Two electrons in a plane and a fixed charge of −1 in a cavity of radius 2: a lower bound from the local energy, built term by term

Electrons 1 and 2 move in the xy plane around a fixed centre of charge −1. Their distances from it are a and b, and from each other u, and ∇ acts on the coordinates of both. A hard wall confines them to a ≤ 2 and b ≤ 2. E is the ground-state energy. In atomic units
  H = −∇²/2 + V, with V = 1/a + 1/b + 1/u.
A large variational calculation gives E ≈ 5.09966 (computed). The task is to prove a lower bound without a basis set.

Use Hylleraas's coordinates s = a + b, t = a − b and u. Let p = ab, and let c = (a² + b² − u²)/(2ab) be the cosine of the angle at the centre. So V = 1/u + s/p, and the configurations are |t| ≤ u ≤ s, with a ≤ 2 and b ≤ 2. The lowest state is unique and has no nodes, so it is a function of s, t and u that is even in t. With Δ = ∇²,
  |∇s|² = 2, |∇t|² = 2, |∇u|² = 2, ∇s·∇t = 0, ∇s·∇u = s(1 − c)/u, ∇t·∇u = t(1 + c)/u, Δs = s/p, Δt = −t/p, Δu = 2/u.

The local energy of φ = exp(−S) is
  W = Hφ/φ = V + ΔS/2 − |∇S|²/2.
For any state ψ of this form, integration by parts gives ⟨ψ|H − W|ψ⟩ = ∫|∇ψ − ψ∇φ/φ|²/2 ≥ 0, so E ≥ inf W (Barta's inequality). Here S must be finite inside the region. It may have cusps, but no kink across a surface, which would add a delta function to W. W is concave in the coefficients of S, so optimizing them is a convex problem with one constraint for each configuration, and only a few constraints are active. Adding a multiple of f to S changes W at the rate Δf/2 − ∇S·∇f. It can raise the best bound by at most its coefficient times the sum of these rates, weighted by the active constraints' Lagrange multipliers. Limits are for ε → 0⁺. Where W diverges, the constraint is that its leading coefficient is not negative, and the rates are those of that coefficient. The rates use the printed coefficients. Multipliers and optimized values are only computed. The multipliers add up to 1, apart from those where W diverges, and negligible ones are left out. “Proved” means that W ≥ the bound, with its denominators cleared, was verified rigorously for all configurations by Bernstein subdivision. Proved bounds are rounded down, and the gaps and their percentages come from the bounds and E as printed.

Start with S = αs + βu + γ(ln(4 − a²) + ln(4 − b²)), for which
  W = (β + 1)/u − β² + (α + 2)s/(2p) − 2γ/(4 − a²) − 2γa²/(4 − a²)² − 2γ/(4 − b²) − 2γb²/(4 − b²)² − (α − γa/(4 − a²) − γb/(4 − b²))² − (γb/(4 − b²) − γa/(4 − a²))² − βs(1 − c)(α − γa/(4 − a²) − γb/(4 − b²))/u − βt(1 + c)(γb/(4 − b²) − γa/(4 − a²))/u.
With γ = −1, β = −0.3 and α = −0.07, E ≥ 3.94 is proved, which leaves a gap of 1.2 to the computed E.
At the optimum, the active constraints are:
  (1) s = 2.19, t = 0, u = 1.81 (111° apart as seen from the centre): multiplier 1
  (2) s = 2, t = 2 − ε, u = 2 (electron 2 at the centre, electron 1 at the wall, in line on opposite sides of the centre): ε²W → −2γ² − 2γ, multiplier 0.66
Constraint (1) lies on t = 0, where
  W = −β²(s² − u²)/s² + 2(α + 2)/s + (β + 1)/u − 16γ/(16 − s²) − 16γs²/(16 − s²)² − (α + βu/s − 4γs/(16 − s²))².

Each new term comes from a scan of simple ones, with constants sized from the variational wave function. Every candidate in turn is added, with all the coefficients roughly optimized, and one is picked by how much of the gap it closes, with a penalty for a long Δf. The other candidates shown are sampled afterwards, favouring those that gain, but leaving out any that beat it or nearly tie. Pairs of the candidates shown are tried too, though some may be skipped. A pair is kept only if it looks clearly better than those tried that include the term picked and have no tiny coefficient. The search also tries dropping a term that it added earlier, or changing any constant in it. These tries are reported only when they are adopted.

Round 1. About 90 candidates are tried for a term δf, including these:
  f = ln(0.3 + a) + ln(0.3 + b), Δf = 1/(a(0.3 + a)) − 1/(0.3 + a)² + 1/(b(0.3 + b)) − 1/(0.3 + b)².
  f = ln(3 + a²) + ln(3 + b²), Δf = 4/(3 + a²) − 4a²/(3 + a²)² + 4/(3 + b²) − 4b²/(3 + b²)².
  f = ln(3 + a) + ln(3 + b), Δf = 1/(a(3 + a)) − 1/(3 + a)² + 1/(b(3 + b)) − 1/(3 + b)².
  f = u³, Δf = 18u.
  f = u²/(5 + u), Δf = 8/(5 + u) − 10u/(5 + u)² + 4u²/(5 + u)³.
With all the coefficients optimized again:
  f | rates at (1), (2) | weighted sum | best δ | bound
  ln(0.3 + a) + ln(0.3 + b) | −0.52, 0 | −0.52 | −0.72 | 4.31
  ln(3 + a²) + ln(3 + b²) | 0.20, 0 | 0.2 | 2.9 | 4.48
  ln(3 + a) + ln(3 + b) | −0.063, 0 | −0.063 | −15 | 4.79
  u³ | 11, 0 | 11 | 0.024 | 4.17
  u²/(5 + u) | 0.15, 0 | 0.15 | 1.4 | 4.10
Keep ln(3 + a) + ln(3 + b), so that S = αs + βu + γ(ln(4 − a²) + ln(4 − b²)) + δ(ln(3 + a) + ln(3 + b)).
With δ = −15, γ = −1, β = −0.2 and α = 3.48, E ≥ 4.78 is proved, which leaves a gap of 0.32.
At the optimum, the active constraints are:
  (1) s = 1.82, t = 0.7, u = 1.82 (in line on opposite sides of the centre): multiplier 0.72
  (2) s = 3.02, t = 0, u = 1.66 (67° apart as seen from the centre): multiplier 0.28
  (3) s = 2, t = 2 − ε, u = 2 (electron 2 at the centre, electron 1 at the wall, in line on opposite sides of the centre): ε²W → −2γ² − 2γ, multiplier 0.35

Round 2. About 90 candidates are tried for a term ηf, including these:
  f = ln(2 + s² + t²), Δf = 8(4 + s² + t²)/(2 + s² + t²)².
  f = s³, Δf = 12s + 3s³/p.
  f = ln(1 + s), Δf = s/(p(1 + s)) − 2/(1 + s)².
  f = u/(1 + s), Δf = 2/(u(1 + s)) − 2s(1 − c)/(u(1 + s)²) − su/(p(1 + s)²) + 4u/(1 + s)³.
  f = t⁴/(1 + s)³, Δf = 24t²/(1 + s)³ − 4t⁴/(p(1 + s)³) − 3st⁴/(p(1 + s)⁴) + 24t⁴/(1 + s)⁵.
With all the coefficients optimized again:
  f | rates at (1), (2), (3) | weighted sum | best η | bound
  ln(2 + s² + t²) | 0.47, −1.5, 0 | −0.082 | no gain (meaning under about 1% of what is left to gain)
  s³ | 22, −62, 0 | −1.5 | no gain
  ln(1 + s) | 0.27, −0.79, 0 | −0.027 | −0.26 | 4.80
  u/(1 + s) | −0.21, 0.012, 0 | −0.15 | −0.84 | 4.87
  t⁴/(1 + s)³ | 0.15, 0, 0 | 0.11 | 0.16 | 4.81
Keep u/(1 + s), so that S = αs + βu + γ(ln(4 − a²) + ln(4 − b²)) + δ(ln(3 + a) + ln(3 + b)) + ηu/(1 + s).
With η = −0.8, δ = −15.3, γ = −1, β = −0.03 and α = 3.44, E ≥ 4.86 is proved, which leaves a gap of 0.24.
At the optimum, the active constraints are:
  (1) s = 2.69, t = 0, u = 2.13 (105° apart as seen from the centre): multiplier 0.75
  (2) s = 0.93, t = 0, u = 0.93 (in line on opposite sides of the centre): multiplier 0.25
  (3) s = 2, t = 2 − ε, u = 2 (electron 2 at the centre, electron 1 at the wall, in line on opposite sides of the centre): ε²W → −2γ² − 2γ, multiplier 0.47
Constraint (2) lies on s = u, t = 0, where
  W = (2α + β + 5)/u + η/(u(1 + u)) − 4η/(1 + u)² + 2ηu/(1 + u)³ − 16γ/(16 − u²) − 16γu²/(16 − u²)² + 2δ/(u(3 + 0.5u)) − δ/(3 + 0.5u)² − (α + β + η/(1 + u) − ηu/(1 + u)² − 4γu/(16 − u²) + δ/(3 + 0.5u))².

Round 3. About 80 candidates are tried for a term ζf, including these:
  f = st², Δf = 4s − st²/p.
  f = s³.
  f = t²/u, Δf = −2t²(1 + 2c)/u³ + 4/u − 2t²/(up).
  f = st²/(20 + s² + t²), Δf = 4s/(20 + s² + t²) − st²/(p(20 + s² + t²)) − 32st²/(20 + s² + t²)² − 2s³t²/(p(20 + s² + t²)²) + 2st⁴/(p(20 + s² + t²)²) + 16s³t²/(20 + s² + t²)³ + 16st⁴/(20 + s² + t²)³.
  f = su, Δf = 2s(2 − c)/u + su/p.
With all the coefficients optimized again:
  f | rates at (1), (2), (3) | weighted sum | best ζ | bound
  st² | 5.4, 1.9, 0 | 4.5 | 0.012 | 4.911
  s³ | −14, 16, 0 | −6.5 | −0.0033 | 4.884
  t²/u | 0.94, 2.2, 0 | 1.3 | 0.031 | 4.905
  st²/(20 + s² + t²) | 0.20, 0.089, 0 | 0.17 | 0.27 | 4.906
  su | −4.2, 8.6, 0 | −1 | −0.027 | 4.885
Keep st², so that S = αs + βu + γ(ln(4 − a²) + ln(4 − b²)) + δ(ln(3 + a) + ln(3 + b)) + ηu/(1 + s) + ζst².
With ζ = 0.012, η = −0.9, δ = −15, γ = −1, β = −0.07 and α = 3.4, E ≥ 4.903 is proved, which leaves a gap of 0.20.
At the optimum, the active constraints are:
  (1) s = 2.6, t = 0, u = 1.8 (88° apart as seen from the centre): multiplier 0.51
  (2) s = 2.04, t = 0.96, u = 2.04 (in line on opposite sides of the centre): multiplier 0.38
  (3) s = 0.96, t = 0, u = 0.8 (113° apart as seen from the centre): multiplier 0.11
  (4) s = 2, t = 2 − ε, u = 2 (electron 2 at the centre, electron 1 at the wall, in line on opposite sides of the centre): ε²W → −2γ² − 2γ, multiplier 0.42
  (5) s = ε + ε², t = 0, u = ε² (both at the centre, in the same direction from the centre): ε²W → β + η + 1, multiplier 0.051

Round 4. About 80 candidates are tried for a term κf, including these:
  f = t²u/(2 + s)³, Δf = 2t²(3 + 2c)/(u(2 + s)³) + 4u/(2 + s)³ − 2t²u/(p(2 + s)³) + 6st²(c − 1)/(u(2 + s)⁴) − 3st²u/(p(2 + s)⁴) + 24t²u/(2 + s)⁵.
  f = t²u/(5 + s)³, Δf = 2t²(3 + 2c)/(u(5 + s)³) + 4u/(5 + s)³ − 2t²u/(p(5 + s)³) + 6st²(c − 1)/(u(5 + s)⁴) − 3st²u/(p(5 + s)⁴) + 24t²u/(5 + s)⁵.
  f = u²/(5 + u).
  f = u²/(0.5 + u), Δf = 8/(0.5 + u) − 10u/(0.5 + u)² + 4u²/(0.5 + u)³.
  f = t²u/(5 + s)², Δf = 2t²(3 + 2c)/(u(5 + s)²) + 4u/(5 + s)² − 2t²u/(p(5 + s)²) + 4st²(c − 1)/(u(5 + s)³) − 2st²u/(p(5 + s)³) + 12t²u/(5 + s)⁴.
With all the coefficients optimized again:
  f | rates at (1), (2), (3), (4), (5) | weighted sum | best κ | bound
  t²u/(2 + s)³ | 0.037, −0.13, 0.062, 0, 0 | −0.024 | −0.69 | 4.921
  t²u/(5 + s)³ | 0.0082, −0.025, 0.0076, 0, 0 | −0.0045 | −5.0 | 4.926
  u²/(5 + u) | −0.031, −0.071, 1.0, 0, 0 | 0.067 | 0.66 | 4.940
  u²/(0.5 + u) | −0.353, −0.385, 2.86, 0, 0 | −0.012 | no gain
  t²u/(5 + s)² | 0.062, −0.17, 0.045, 0, 0 | −0.028 | −0.77 | 4.927
Keep u²/(5 + u), so that S = αs + βu + γ(ln(4 − a²) + ln(4 − b²)) + δ(ln(3 + a) + ln(3 + b)) + ηu/(1 + s) + ζst² + κu²/(5 + u).
With κ = 0.7, ζ = 0.02, η = −0.4, δ = −13.4, γ = −1, β = −0.57 and α = 3.12, E ≥ 4.932 is proved, which leaves a gap of 0.17.
At the optimum, the active constraints are:
  (1) s = 2.33, t = 0.81, u = 2.33 (in line on opposite sides of the centre): multiplier 0.41
  (2) s = 2.59, t = 0, u = 1.41 (66° apart as seen from the centre): multiplier 0.3
  (3) s = 1.07, t = 0, u = 0.93 (121° apart as seen from the centre): multiplier 0.22
  (4) s = 2.8, t = 0, u = 2.8 (in line on opposite sides of the centre): multiplier 0.07
  (5) s = 2, t = 2 − ε, u = 2 (electron 2 at the centre, electron 1 at the wall, in line on opposite sides of the centre): ε²W → −2γ² − 2γ, multiplier 0.32

Round 5. About 70 candidates are tried for a term νf, including these:
  f = t²/(1 + s), Δf = 4/(1 + s) − 2t²/(p(1 + s)) − st²/(p(1 + s)²) + 4t²/(1 + s)³.
  f = t²/(1 + u²), Δf = 4/(1 + u²) − 2t²/(p(1 + u²)) − 8t²(2 + c)/(1 + u²)² + 16t²u²/(1 + u²)³.
  f = t²u/(5 + s)².
  f = ln(0.3 + a) + ln(0.3 + b).
  f = u³/s², Δf = 6u(1 + 2c)/s² + 12u³/s⁴ − 2u³/(s²p).
  f = t⁴/(1 + s)³.
One more from the sample is left out, because its weighted sum of rates is unreliable.
With all the coefficients optimized again:
  f | rates at (1), (2), (3), (4), (5) | weighted sum | best ν | bound
  t²/(1 + s) | −0.64, 0.56, 0.97, 0.53, 0 | 0.16 | 0.059 | 4.945
  t²/(1 + u²) | −0.20, 0.67, 1.1, 0.23, 0 | 0.38 | 0.14 | 4.971
  t²u/(5 + s)² | −0.12, 0.049, 0.050, 0.092, 0 | −0.017 | −1.3 | 4.952
  ln(0.3 + a) + ln(0.3 + b) | −0.64, −1.1, 2.7, −1.4, 0 | −0.096 | −0.21 | 4.948
  u³/s² | −2.46, 1.48, 2.82, −2.88, 0 | −0.15 | no gain
  t⁴/(1 + s)³ | 0.078, 0, 0, 0, 0 | 0.032 | 0.12 | 4.942
Keep t²/(1 + u²), so that S = αs + βu + γ(ln(4 − a²) + ln(4 − b²)) + δ(ln(3 + a) + ln(3 + b)) + ηu/(1 + s) + ζst² + κu²/(5 + u) + νt²/(1 + u²).
With ν = 0.14, κ = 0.9, ζ = 0.012, η = −0.26, δ = −13.4, γ = −1, β = −0.74 and α = 3.154, E ≥ 4.969 is proved, which leaves a gap of 0.13.
At the optimum, the active constraints are:
  (1) s = 1.9, t = 0.84, u = 1.9 (in line on opposite sides of the centre): multiplier 0.62
  (2) s = 2.77, t = 0, u = 2.77 (in line on opposite sides of the centre): multiplier 0.23
  (3) s = 2.8, t = 0, u = 0.9 (37° apart as seen from the centre): multiplier 0.14
  (4) s = 1, t = 0, u = 1 (in line on opposite sides of the centre): multiplier 0.01
  (5) s = 2, t = 2 − ε, u = 2 (electron 2 at the centre, electron 1 at the wall, in line on opposite sides of the centre): ε²W → −2γ² − 2γ, multiplier 0.44
  (6) s = ε + ε², t = 0, u = ε² (both at the centre, in the same direction from the centre): ε²W → β + η + 1, multiplier 0.14

Round 6. About 20 candidates are tried for a term τf, including these:
  f = u²/(1 + s)², Δf = 8/(1 + s)² − 8s(1 − c)/(1 + s)³ − 2su²/(p(1 + s)³) + 12u²/(1 + s)⁴.
  f = s², Δf = 4 + 2s²/p.
  f = (s² + t²)², Δf = 48(s² + t²).
  f = u³.
With all the coefficients optimized again:
  f | rates at (1), (2), (3), (4), (5), (6) | weighted sum | best τ | bound
  u²/(1 + s)² | −0.28, −0.36, 0.33, 0.34, 0, 0 | −0.21 | −0.19 | 5.000
  s² | 5.8, −7.3, −8.8, 9.8, 0, 0 | 0.78 | 0.060 | 5.007
  (s² + t²)² | 65, −20, −43, 32, 0, 0 | 30 | 0.00058 | 4.984
  u³ | 14, −30, 8.5, 15, 0, 0 | 3.1 | 0.0041 | 4.978
Keep s², so that S = αs + βu + γ(ln(4 − a²) + ln(4 − b²)) + δ(ln(3 + a) + ln(3 + b)) + ηu/(1 + s) + ζst² + κu²/(5 + u) + νt²/(1 + u²) + τs².
With τ = 0.06, ν = 0.27, κ = 0.8, ζ = 0.027, η = −0.3, δ = −10, γ = −0.998, β = −0.7 and α = 2.079, E ≥ 5.004 is proved, which leaves a gap of 0.096.

In all, S = 2.079s − 0.7u − 0.998(ln(4 − a²) + ln(4 − b²)) − 10(ln(3 + a) + ln(3 + b)) − 0.3u/(1 + s) + 0.027st² + 0.8u²/(5 + u) + 0.27t²/(1 + u²) + 0.06s²
gives E ≥ 5.004. The gap is 8.2% of the first one. Optimized, all the terms give 5.007, and leaving out one that was added earlier would give:
  without ln(3 + a) + ln(3 + b): 4.87
  without u/(1 + s): 4.983
  without st²: 4.959
  without u²/(5 + u): 4.954
  without t²/(1 + u²): 4.941